Effective mass along ∇x from the ground state's density, in a tetragonal lattice with space group P4₂mc

In the infinite continuum, H = −∇² + (∇²√ρ)/√ρ has ground state √ρ, where

ρ = 1 − 0.1 C₁ − 0.4 C₂ − 0.15 C₃
C₁ = cos x + cos y
C₂ = cos x cos z − cos y cos z
C₃ = cos 2x sin z − cos 2y sin z

The coordinates are the phases of the reciprocal basis vectors, in which ∇² = ∂x² + ∂y² + 1.5∂z². For small k along ∇x the lowest band is φ|k|². Bound φ = m/m*, which is also a mean-field condensate's superfluid fraction at this density.

Bounds are rounded outwards (lower ones down, upper ones up). Percentages come from the printed numbers.

For periodic u, the state √ρ exp(iκ(x + u)) has energy κ²J, where J = ⟨ρ|∇(x + u)|²⟩ is a mean over the cell. The best u is exact to order κ², so φ = min J. Subdividing the cell proves 0.19 ≤ ρ ≤ 1.81, so φ ≥ 0.19. By Cauchy–Schwarz, any conserved current also gives a lower bound. A uniform one gives φ ≥ 1/⟨1/ρ⟩ ≥ 0.87, and straight streamlines (Leggett) the mean of each line's harmonic mean, φ ≥ 0.94. At fixed x, ρ averages to 1 − 0.1 cos x, so the best u(x) gives the harmonic mean of that, φ ≤ 0.995.

Any u has a residual r = ∇·ρ∇(x + u), and correcting it would lower J by exactly ⟨r (−∇·ρ∇)⁻¹ r⟩. Replacing ρ there by its extremes puts the minimum between J − R/0.19 and J − R/1.81, where R = ⟨r (−∇²)⁻¹ r⟩. These 21 waves are needed, with −∇²f = tf:

wave | t | mean square
f₁ = sin x | 1 | 1/2
f₂ = sin x cos z | 2.5 | 1/4
f₃ = sin 2x sin z | 5.5 | 1/4
f₄ = sin x cos y | 2 | 1/4
f₅ = sin x sin z | 2.5 | 1/4
f₆ = sin x cos y cos z | 3.5 | 1/8
f₇ = sin 2x | 4 | 1/2
f₈ = sin 2x cos z | 5.5 | 1/4
f₉ = sin 2x cos y sin z | 6.5 | 1/8
f₁₀ = sin x cos 2y sin z | 6.5 | 1/8
f₁₁ = sin x sin 2z | 7 | 1/4
f₁₂ = sin 2x cos 2y | 8 | 1/4
f₁₃ = sin x cos y cos 2z | 8 | 1/8
f₁₄ = sin 2x cos 2z | 10 | 1/4
f₁₅ = sin 3x sin z | 10.5 | 1/4
f₁₆ = sin 2x cos y sin 2z | 11 | 1/8
f₁₇ = sin x cos 2y sin 2z | 11 | 1/8
f₁₈ = sin 2x cos 2y cos 2z | 14 | 1/8
f₁₉ = sin 3x sin 2z | 15 | 1/4
f₂₀ = sin 4x | 16 | 1/2
f₂₁ = sin 4x cos 2z | 22 | 1/4

∇x·∇C₁ = −f₁, ∇x·∇C₂ = −f₂ and ∇x·∇C₃ = −2 f₃. So u = 0 has r = 0.1 f₁ + 0.4 f₂ + 0.3 f₃ and R = 0.1²×(1/2)/1 + 0.4²×(1/4)/2.5 + 0.3²×(1/4)/5.5 ≈ 0.02509, giving 0.867 ≤ φ ≤ 0.987, which gains nothing from below. Next vary u in f₁, f₂ and f₃.

−∇·(C₁∇f₁) = f₄ + f₇
−∇·(C₂∇f₁) = −f₆ + f₈
−∇·(C₃∇f₁) = (1/2) f₅ − f₁₀ + (3/2) f₁₅
−∇·(C₁∇f₂) = (5/2) f₆ + (7/4) f₈
−∇·(C₂∇f₂) = −(1/2) f₄ + (1/2) f₇ − 2 f₁₃ + (5/4) f₁₄
−∇·(C₃∇f₂) = −(1/2) f₁₁ − 2 f₁₇ + (3/2) f₁₉
−∇·(C₁∇f₃) = (7/4) f₅ + (11/2) f₉ + (15/4) f₁₅
−∇·(C₂∇f₃) = (5/4) f₁₁ − (7/2) f₁₆ + (9/4) f₁₉
−∇·(C₃∇f₃) = −2 f₁₂ + (7/2) f₁₈ + 2 f₂₀ − (11/4) f₂₁

With coefficients c₁, c₂ and c₃, J = 1 − 0.1 c₁ − 0.2 c₂ − 0.15 c₃ + 0.5 c₁² + 0.625 c₂² + 1.375 c₃². Near its minimum, u = 0.1 f₁ + 0.16 f₂ + 0.05 f₃ has J ≈ 0.97494 and
r = 0.025 f₃ − 0.022 f₄ + 0.01625 f₅ + 0.042 f₇ + 0.068 f₈ + 0.0275 f₉ − 0.015 f₁₀ + 0.013 f₁₁ − 0.015 f₁₂ − 0.128 f₁₃ + 0.08 f₁₄ + 0.04125 f₁₅ − 0.07 f₁₆ − 0.048 f₁₇ + 0.02625 f₁₈ + 0.081 f₁₉ + 0.015 f₂₀ − 0.020625 f₂₁.
Then R ≈ 0.001244 (its largest parts being 21% from f₁₃, 18% from f₇ and 17% from f₈), so 0.9683 ≤ φ ≤ 0.9743. The best u has the symmetry of ∇x·∇ρ, and all such waves up to a cutoff give:

symmetrized waves in u | J ≤ | φ ≥ | φ ≤ | width/(1 − φ) | time
11 with t ≤ 5.5 | 0.9744 | 0.9702 | 0.9740 | 14% | 1 ms
27 with t ≤ 10 | 0.9739 | 0.9719 | 0.9737 | 6.8% | 1 ms
62 with t ≤ 17.5 | 0.97348 | 0.97317 | 0.97345 | 1.1% | 18 ms
144 with t ≤ 30.5 | 0.973414 | 0.973377 | 0.973410 | 0.12% | 7 ms
318 with t ≤ 51.5 | 0.9734051 | 0.9734023 | 0.9734048 | 0.0094% | 45 ms

So 1.0273218 ≤ m*/m ≤ 1.0273245. Second order in ρ − 1 gives 1 − 0.02509, which is provably too high, by about 5.7% of 1 − φ. Along ∇z, φ lies in [0.9439, 0.9440], so that direction is heavier.

Changing the modulation gives:

ρ | second order | certified φ
1 − 0.05 C₁ − 0.2 C₂ − 0.075 C₃ | 0.9937 | [0.9936, 0.9937]
1 − 0.4 C₂ − 0.15 C₃ | 0.9799 | [0.9787, 0.9788]
1 − 0.1 C₁ − 0.15 C₃ | 0.9909 | [0.9907, 0.9908]
1 − 0.1 C₁ − 0.4 C₂ | 0.9790 | [0.9779, 0.9780]